Ground-state energy of a 1:2 mixture of point ions with Z = 1 and 13 in 2 dimensions

Classical point ions of the species P and Q, with charges Z = 1 and 13, fill a plane in the proportions 1:2. The pair energy is Z_i Z_j/r. A rigid background of charge density −1 neutralizes them, so a formula unit takes the area 27. Bound E₀, the infimum of the energy per formula unit PQ₂ over all periodic arrangements, with any cell.

Bounds are rounded outwards (lower ones down, upper ones up). Gaps and other differences come from the printed bounds.

Write 1/r = ∫ exp(−τr²) dτ/√(πτ). Each Gaussian is nonnegative and so is its transform, so it contributes at least the larger of 0 and ½[27π/τ − 339], from the mean density and ΣZ² = 339, before the background removes the first term. They cross at τ = (9/113)π. Integrating gives Onsager's smearing bound, E₀ ≥ −2 × 339 × √(9/113) ≥ −191.35.

Neutral crystals can coexist as thick slabs, and their energies add. The table gives Ewald energies per particle. It has the pure crystals and the best compounds tried (overall or for this composition), whose free parameters are tuned within a range.
formula | structure type | if unmixed | change | value, at most
P | triangular | – | – | −1.96051
Q | triangular | – | – | −91.89362
PQ | checkerboard | −46.92707 | −0.18 | −47.10807
PQ₂ | double rows (b/a = 3.75) | −61.91592 | −0.12 | −62.03521
PQ₂ | snub square | −61.91592 | −0.11 | −62.02871
PQ₂ | Lieb | −61.91592 | 0.087 | −61.82927
P₂Q | centred honeycomb | −31.93821 | −0.25 | −32.18866
P₂Q | double rows (b/a = 2) | −31.93821 | −0.25 | −32.18583
P₃Q | centred kagome | −24.44379 | −0.063 | −24.50644
P₄Q | squares in squares | −19.94713 | −0.25 | −20.19258
P₆Q | triangles in triangles | −14.80810 | −0.25 | −15.06208
The lowest combination with the right composition is (3/2) Q + (1/2) P₂Q, with E ≤ −186.123. Here P₂Q is p6mm with a = 4.162, Q at (0, 0), P at (1/3, 2/3).

More generally, replace each pair energy by a smooth h_ij(r) that is no larger. If the matrix of Fourier transforms ĥ_ij(k) is positive semidefinite, the sum of h over all pairs and self-pairs is a sum of squares over k, so keeping k = 0 alone gives E₀ ≥ [Σ n_i n_j ∫(h_ij − v_ij)/27 − Σ n_i h_ii(0)]/2, where n = 1, 2 and v_ij is the true pair energy. A semidefinite program takes h_ij as a Gaussian-smoothed pair energy plus a polynomial in r² times a Gaussian, and interval arithmetic verifies it. Its dual is the relaxed optimum, a set of neighbour shells (uncertified, and counted only above 0.02 neighbours) that no crystal need have. The table has the nearest shell of each kind of pair. Gaps are relative to the size of the upper bound.
method | P around P | Q around P | Q around Q | lower bound | gap | seconds (per Gaussian width)
Gaussians | – | – | – | −191.35 | 2.8% | –
degree 3 | 3.34 at 1.63 | 3.6 at 2.71 | 6.13 at 3.94 | −186.519 | 0.21% | 0.2
degree 7 | 0.095 at 3.39 | 3.61 at 2.55 | 5.77 at 3.91 | −186.259 | 0.073% | 0.3
degree 15 | 1.07 at 4.66 | 3.55 at 2.54 | 5.69 at 3.90 | −186.237 | 0.061% | 0.6
degree 25 | 2.73 at 5.17 | 3.55 at 2.54 | 5.69 at 3.90 | −186.236 | 0.061% | 1.1
So −186.236 ≤ E₀ ≤ −186.123. For comparison, Q has 6 Q around Q at 3.87; P₂Q has 3 P around P at 2.40, 3 Q around P at 2.40 and 6 Q around Q at 4.16.

Do the species mix? For one species with Z = 1 at density 1, the same method proves an energy ε of at least −1.9605158 per particle. By scaling, a fully separated state, whatever its crystals, has E ≥ Σ n Z^(3/2) ε ≥ −185.748, and the pure crystals above give E ≤ −185.747. The combination above is lower, so mixing saves between 0.375 and 0.489 per formula unit.